Cutting 1,4-naphthoquinone into fragments: lower bounds in the Hubbard model

The molecule is C₁₀H₆O₂, with the SMILES O=C1C=CC(=O)c2ccccc21. Its 12 heavy atoms, numbered in that order, have one π orbital each, and the 13 bonds are 1–2–3–4–5–6, 7–8–9–10–11–12, 2–12, 5–7 and 7–12. The Hamiltonian is H = −t Σ hᵢⱼ + Σ εᵢnᵢ + U Σ nᵢ↑nᵢ↓, where hᵢⱼ = Σσ (c†ᵢσ cⱼσ + h.c.) hops along a bond. Here t = 1 and U = 4, so energies are in units of t. The site energy εᵢ is −1 on oxygens 1 and 6, and 0 elsewhere.

We bound E₀, the lowest energy of this finite lattice model with 12 π electrons, using interacting pieces of at most six atoms.

Bounds are rounded outwards (lower ones down, upper ones up, after a tiny safety margin that can shift even round values), unless marked “about”. Gaps and percentages come from the printed numbers.

From above, the best determinant found, which breaks spin symmetry with |n↑ − n↓| up to 0.87, gives −8.048 and a Lanczos vector of spin 0 over 853,776 determinants gives E₀ ≤ −9.430, with a hopping energy of −12.6. For a lower bound, put xᵢ = nᵢ − 1 and qᵢ = xᵢ²/2. Since Σxᵢ = 0, the on-site terms equal 4Σqᵢ − x₁ − x₆ − 2, and any multiple μΣxᵢ can be subtracted. If H is cut into pieces, E₀ is at least the sum of their lowest eigenvalues, each taken over all electron numbers N and spins S (Anderson's bound).

Start with the hexagons with linking pieces. A linking piece is a bond that those rings miss, with its neighbours if that makes at most six. Each term is shared equally among those of the four pieces that contain it. Here μ = −0.6, which leaves a constant of −2. Like pieces share a row.

piece | how many | N, S | energy ≥
−h₁₂ − 0.5(h₂₃ + h₂,₁₂) + 4q₁ + 2(q₂ + q₃) + (4/3)q₁₂ − 0.4x₁ + 0.3(x₂ + x₃) + 0.2x₁₂ | 2 | 4, 1 | −1.311
−0.5(h₂₃ + h₂,₁₂ + h₄₅ + h₅₇ + h₇,₁₂) − h₃₄ + 2(q₂ + q₃ + q₄ + q₅) + (4/3)(q₇ + q₁₂) + 0.3(x₂ + x₃ + x₄ + x₅) + 0.2(x₇ + x₁₂) | 1 | 6, 0 | −2.698
−(h₇₈ + h₈₉ + h₉,₁₀ + h₁₀,₁₁ + h₁₁,₁₂) − 0.5h₇,₁₂ + (4/3)(q₇ + q₁₂) + 4(q₈ + q₉ + q₁₀ + q₁₁) + 0.2(x₇ + x₁₂) + 0.6(x₈ + x₉ + x₁₀ + x₁₁) | 1 | 6, 0 | −3.898

So E₀ ≥ −2 − 2×1.311 − 2.698 − 3.898 = −11.218. The pieces' ground states disagree: ⟨h₂,₁₂⟩ is 0.70 in {1, 2, 3, 12} but 1.30 in {2, 3, 4, 5, 7, 12} (the symmetry-averaged trial state has 0.66), and ⟨q₃⟩ is 0.031 in {1, 2, 3, 12} but 0.157 in {2, 3, 4, 5, 7, 12} (the trial state has 0.103). Moving a little of a term to the piece where it contributes the higher energy raises the sum.

The next table tunes the shares, then adds a free-electron piece that spans the whole graph (its minimum is −Σ|one-electron levels|), and then lets overlapping pieces trade terms Sᵢ·Sⱼ, xᵢxⱼ and longer hops that cancel in the sum. Each entry has its own tuned μ. A piece that lies inside a larger one is dropped.

pieces | how many | atoms in each | equal | tuned | free piece | trades | gap/hopping energy | seconds
bonds | 13 | 2 | −18.77 | −18.64 | −14.87 | −14.87 | 43% | 1.8
stars (an atom and its neighbours) | 10 | 3–4 | −11.92 | −10.68 | −10.68 | −10.67 | 9.8% | 2.9
connected triples | 18 | 3 | −13.12 | −12.14 | −11.94 | −11.90 | 20% | 4.3
hexagons with linking pieces | 4 | 4–6 | −11.22 | −10.48 | −10.48 | −10.39 | 7.6% | 9.7
connected sets of four | 28 | 4 | −13.08 | −10.48 | −10.48 | −10.27 | 6.7% | 19
bonds with all their neighbours | 11 | 4–6 | −11.76 | −10.26 | −10.26 | −10.06 | 5.0% | 32

For the bonds with all their neighbours, the three steps remove 64%, 0% and 9% of the equal shares' gap. The connected sets of four end above the hexagons with linking pieces, although the latter have up to six atoms. Without the free piece, the tuned bonds do worse than simply dropping U, which gives about −18.29.

Here is a whole certificate on the bonds with all their neighbours, with the shares from the column “tuned” rounded. Here μ = −0.22, which leaves a constant of −2. Copies are images under the symmetry (1↔6, 2↔5, 3↔4, 7↔12, 8↔11, 9↔10). A piece's slack is its mean in the symmetry-averaged trial state less its bound.

piece | copies | N, S | energy ≥ | slack
−0.92h₁₂ − 0.96h₂₃ − 0.51h₂,₁₂ − 0.5h₃₄ + 3.68q₁ + 3.62q₂ + 3.57q₃ + 0.42q₄ − 0.13q₁₂ − 0.72x₁ + 0.18x₂ + 0.15x₃ + 0.07x₄ + 0.01x₁₂ | 2 | 5, 1/2 | −1.803 | 0.111
−0.08(h₁₂ + h₂,₁₂) − 0.04(h₂₃ + h₁₁,₁₂) − 0.03h₇,₁₂ + 0.32q₁ + 0.31(q₂ + q₁₂) + 0.01q₁₁ − 0.06x₁ + 0.01(x₂ + x₁₂) | 2 | 6, 0 | −0.162 | 0.015
0.01(q₃ + q₄) | 1 | 2, 0 or 2, 1 | −0.001 | 0.003
−0.16(h₂,₁₂ + h₅₇) − 0.21(h₇₈ + h₁₁,₁₂) − 0.38h₇,₁₂ + 0.01(q₂ + q₅) + 1.51(q₇ + q₁₂) + 0.18(q₈ + q₁₁) + 0.01(x₂ + x₅ + x₈ + x₁₁) + 0.06(x₇ + x₁₂) | 1 | 6, 0 | −0.669 | 0.106
−0.25h₂,₁₂ − 0.28h₇,₁₂ − 0.32h₁₀,₁₁ − 0.61h₁₁,₁₂ + 0.06q₂ + 0.14q₇ + 0.33q₁₀ + 2.25(q₁₁ + q₁₂) + 0.02(x₂ + x₇) + 0.03x₁₀ + 0.05x₁₁ + 0.1x₁₂ | 2 | 5, 1/2 | −0.918 | 0.135
−0.14h₇₈ − 0.43h₈₉ − 0.27h₉,₁₀ − 0.08q₇ + 1.35q₈ + 1.68q₉ + 0.34q₁₀ + 0.02(x₇ + x₈ + x₁₀) + 0.03x₉ | 2 | 4, 0 | −0.581 | 0.067
−0.25(h₈₉ + h₁₀,₁₁) − 0.46h₉,₁₀ + 0.21(q₈ + q₁₁) + 1.65(q₉ + q₁₀) + 0.14(x₈ + x₉ + x₁₀ + x₁₁) | 1 | 3, 1/2 | −0.676 | 0.078

So E₀ ≥ −2 − 2×1.803 − 2×0.162 − 0.001 − 0.669 − 2×0.918 − 2×0.581 − 0.676 = −10.274. The slacks of all copies add up to 0.843, which is this certificate's gap up to rounding, and 32% of that lies in the piece on {2, 7, 10, 11, 12} and its image. The best entry in the table of all the cuts gives −10.06 ≤ E₀ ≤ −9.430.